Certifying the spin gap of the cation of 6-aminofulvene in the Hubbard model

The neutral parent is C₆H₇N, with the SMILES NC=C1C=CC=C1. Its seven heavy atoms, numbered in that order, have one π orbital each, and the seven bonds are 1–2–…–7 and 3–7. The Hamiltonian is H = −t Σ hᵢⱼ + Σ εᵢnᵢ + U Σ nᵢ↑nᵢ↓, where hᵢⱼ = Σσ (c†ᵢσ cⱼσ + h.c.) hops along a bond. Here t = 1 and U = 1, so energies are in units of t. The site energy εᵢ is −2 on nitrogen 1, and 0 elsewhere.

For seven π electrons in this finite lattice model, E(S) is the lowest energy with total spin S. Which spin lies lowest, and by how much?

Bounds are rounded outwards (lower ones down, upper ones up, after a tiny safety margin that can shift even round values). Gaps and percentages come from the rounded numbers.

The Hückel levels are −2.5374, −2, −0.8493, −0.6180, 0.4891, 1.6180 and 1.8976, so seven free electrons leave an open shell, with one in the orbital at −0.6180. Atom by atom, the frontier orbital is (0, 0, 0, 0.60, 0.37, −0.37, −0.60) at −0.6180.

S | multiplets | free electrons | E(S) ≤ (numerical eigenvector)
1/2 | 784 | −11.39 | −9.595
3/2 | 392 | −10.05 | −8.514
5/2 | 48 | −6.44 | −5.559
7/2 | 1 | −2.00 | −1.999

The trial states suggest Δ = E(3/2) − E(1/2) ≈ 1.081, but a positive lower bound on Δ needs a lower bound on E(3/2) above −9.595. We minimize ⟨H⟩ over moments for which ⟨A†B⟩ is a positive semidefinite matrix, and verify the dual solution in interval arithmetic. The sector enters as ⟨A†Z⟩ = 0 for Z = Σnᵢ − 7 and the total Sᶻ − S and S⁺, which annihilate a multiplet's top state. Moments are averaged over the symmetry (4↔7, 5↔6). Rung 0 draws A and B from 1, cᵢσ, nᵢ, nᵢ↑nᵢ↓, cᵢ↑cᵢ↓ and the spins Sᵢ, and each later rung adds a family, all together with adjoints, spin-rotated images and i ↔ j.

rung | added | moments | seconds | E(1/2) ≥ | E(3/2) ≥ | Δ ≥ | Δ ≤
0 | – | 178 and 178 | 0.2 | −10.647 | −9.312 | 0.283 | 2.133
1 | nᵢ↓cᵢ↑ on the 7 atoms | 252 and 252 | 0.3 | −9.728 | −8.561 | 1.034 | 1.214
2 | Sᶻᵢcⱼ↑ + S⁻ᵢcⱼ↓ on the 7 bonds | 497 and 497 | 1.0 | −9.645 | −8.535 | 1.060 | 1.131
3 | Sᶻᵢcₖ↑ + S⁻ᵢcₖ↓ on the 8 pairs i, k two bonds apart | 946 and 946 | 4.4 | −9.618 | −8.529 | 1.066 | 1.104
4 | c†ⱼ↓cᵢ↑cᵢ↓ on the 7 bonds | 1400 and 1400 | 9.4 | −9.614 | −8.525 | 1.070 | 1.100
5 | c†c and cc on all 21 pairs (the D, Q and G conditions) | 1996 and 1996 | 30 | −9.600 | −8.516 | 1.079 | 1.086

Rung 0 is the first to prove Δ > 0, and the last bracket is 0.65% as wide as the expected gap. For the other spins, rung 0 without the condition on S⁺ gives E(S) ≥ −6.067 for all S ≥ 5/2. So the ground state is a doublet, and these bounds put every other spin at least 1.079 higher. Here the sectors are small enough for verified Cholesky factorizations of H − E. With the numerical eigenvectors they give −9.5952 ≤ E(1/2) ≤ −9.5951 and −8.5149 ≤ E(3/2) ≤ −8.5148, so 1.0802 ≤ Δ ≤ 1.0804. The differences of each rung's two lower bounds, 1.167, 1.110, 1.089, 1.089 and 1.084 from rung 1 on, are only estimates. At rung 5, a rotation-invariant mixture with only ⟨S²⟩ ≥ 15/4 has 872 moments and gives E(3/2) ≥ −8.548, a loss of 0.032. Keeping Sᶻ = 3/2 but dropping the condition on S⁺ gives −8.516, with no loss at these digits.

Some uncertified moments at rung 5, beside the symmetry-averaged trial states', are:

moment | S = 1/2, optimum | S = 1/2, trial | S = 3/2, optimum | S = 3/2, trial
⟨Sᶻ₁⟩ | −0.005 | −0.005 | 0.103 | 0.103
⟨Sᶻ₂⟩ | −0.008 | −0.008 | 0.311 | 0.311
⟨Sᶻ₃⟩ | −0.012 | −0.013 | 0.152 | 0.153
⟨Sᶻ₄⟩ | 0.203 | 0.203 | 0.252 | 0.252
⟨Sᶻ₅⟩ | 0.060 | 0.059 | 0.214 | 0.214
⟨h₁₂⟩ | 1.182 | 1.183 | 0.840 | 0.840
⟨h₂₃⟩ | 1.199 | 1.201 | 0.815 | 0.815
⟨h₃₄⟩ | 1.022 | 1.023 | 0.952 | 0.952
⟨h₄₅⟩ | 0.988 | 0.986 | 0.926 | 0.926
⟨h₅₆⟩ | 1.422 | 1.428 | 1.052 | 1.052
electrons per orbital at −2.5374 | 1.989 | 1.989 | 1.994 | 1.995
electrons per orbital at −2.0000 | 1.986 | 1.987 | 1.987 | 1.987
electrons per orbital at −0.8493 | 1.976 | 1.982 | 1.004 | 1.004
electrons per orbital at −0.6180 | 1.003 | 0.999 | 1.001 | 1.001
electrons per orbital at 0.4891 | 0.022 | 0.020 | 0.998 | 0.998